A quadrilateral in the magnetic field B = 2

The vertices are (0, 0), (3, 0), (5, 1) and (1, 4). Bound the lowest eigenvalue λ₁ of the continuum (−i∇ − A)², with curl A = B and hard walls.

Bounds, including that on |A|, are rounded outwards (lower ones down, upper ones up). Percentages come from the printed bounds.

The flux is 2×11/2π = 3.50 quanta. Take A = B(−0.6y + 1.1, 0.4x − 0.8).

corner | A/B | squared
(0, 0) | (1.1, −0.8) | 1.85
(3, 0) | (1.1, 0.4) | 1.37
(5, 1) | (0.5, 1.2) | 1.69
(1, 4) | (−1.3, −0.4) | 1.85

So |A| ≤ 1.37B, and by the triangle inequality no √λₙ moves faster than 1.37 per unit of B. If the bound so carried for level n exceeds Ritz value n − 1, Lehmann–Goerisch restores tight lower bounds below n. Each step thus spends at least one level. At B = 0, where Lehmann–Goerisch starts the chain from Liu's bound on a higher level, 1.9863 ≤ λ₁ ≤ 1.9864. Each row carries one bound to the next field, checks it against the Ritz value below it, and encloses λ₁ there.

at the old B | new B | carried bound | Ritz | λ₁
λ₃₃ ≥ 45.16 | 0.02 | (√45.16 − 0.0274)² ≥ 44.79 | λ₃₂ ≤ 43.63 | 1.986 to 1.987
λ₂₉ ≥ 41.05 | 0.06 | (√41.05 − 0.0548)² ≥ 40.35 | λ₂₈ ≤ 39.58 | 1.986 to 1.987
λ₂₇ ≥ 38.28 | 0.08 | (√38.28 − 0.0274)² ≥ 37.94 | λ₂₆ ≤ 37.01 | 1.987 to 1.988
λ₂₆ ≥ 36.51 | 0.12 | (√36.51 − 0.0548)² ≥ 35.85 | λ₂₅ ≤ 35.45 | 1.988 to 1.989
λ₂₅ ≥ 35.15 | 0.22 | (√35.15 − 0.137)² ≥ 33.54 | λ₂₄ ≤ 33.20 | 1.994 to 1.995
λ₂₂ ≥ 31.52 | 0.24 | (√31.52 − 0.0274)² ≥ 31.21 | λ₂₁ ≤ 30.78 | 1.995 to 1.996
λ₂₁ ≥ 30.58 | 0.28 | (√30.58 − 0.0548)² ≥ 29.97 | λ₂₀ ≤ 29.40 | 1.998 to 1.999
λ₂₀ ≥ 29.23 | 0.32 | (√29.23 − 0.0548)² ≥ 28.64 | λ₁₉ ≤ 28.34 | 2.002 to 2.003
λ₁₉ ≥ 28.21 | 0.46 | (√28.21 − 0.1918)² ≥ 26.20 | λ₁₈ ≤ 25.89 | 2.019 to 2.020
λ₁₈ ≥ 25.78 | 0.56 | (√25.78 − 0.137)² ≥ 24.40 | λ₁₇ ≤ 24.09 | 2.035 to 2.036
λ₁₆ ≥ 23.73 | 0.62 | (√23.73 − 0.0822)² ≥ 22.93 | λ₁₅ ≤ 22.69 | 2.047 to 2.048
λ₁₅ ≥ 22.61 | 0.66 | (√22.61 − 0.0548)² ≥ 22.09 | λ₁₄ ≤ 21.77 | 2.055 to 2.056
λ₁₄ ≥ 21.73 | 0.8 | (√21.73 − 0.1918)² ≥ 19.97 | λ₁₃ ≤ 19.68 | 2.087 to 2.088
λ₁₃ ≥ 19.64 | 0.94 | (√19.64 − 0.1918)² ≥ 17.97 | λ₁₂ ≤ 17.89 | 2.124 to 2.125
λ₁₂ ≥ 17.80 | 1 | (√17.80 − 0.0822)² ≥ 17.11 | λ₁₁ ≤ 16.85 | 2.143 to 2.144
λ₁₀ ≥ 16.32 | 1.18 | (√16.32 − 0.2466)² ≥ 14.38 | λ₉ ≤ 14.23 | 2.203 to 2.204
λ₉ ≥ 14.20 | 1.32 | (√14.20 − 0.1918)² ≥ 12.79 | λ₈ ≤ 12.72 | 2.256 to 2.257
λ₈ ≥ 12.70 | 1.42 | (√12.70 − 0.137)² ≥ 11.74 | λ₇ ≤ 11.59 | 2.298 to 2.299
λ₇ ≥ 11.56 | 1.54 | (√11.56 − 0.1644)² ≥ 10.46 | λ₆ ≤ 10.30 | 2.351 to 2.352
λ₆ ≥ 10.29 | 1.76 | (√10.29 − 0.3014)² ≥ 8.447 | λ₅ ≤ 8.270 | 2.459 to 2.460
λ₅ ≥ 8.268 | 1.84 | (√8.268 − 0.1096)² ≥ 7.649 | λ₄ ≤ 7.538 | 2.501 to 2.503
λ₄ ≥ 7.533 | 2 | (√7.533 − 0.2192)² ≥ 6.377 | λ₃ ≤ 5.505 | 2.59122 to 2.59125

After 22 steps with 706 quintic functions (7.5 s), 2.59122 ≤ λ₁ ≤ 2.59125, a width of 0.0050% of the magnetic shift, which is about 2.59125 − 1.9863 = 0.60495. Also 3.841 ≤ λ₂ ≤ 3.843 and 5.504 ≤ λ₃ ≤ 5.505. The Landau bound λ₁ ≥ B reaches 77% of λ₁, and the diamagnetic bound, which is the field-free 1.9863, reaches 77%. Uncertified, the field-free state has the position covariance C ≈ [0.396, −0.042; −0.042, 0.305], so its shift B² det C/tr C ≈ 0.679 in the best linear gauge is 1.12 times the true one.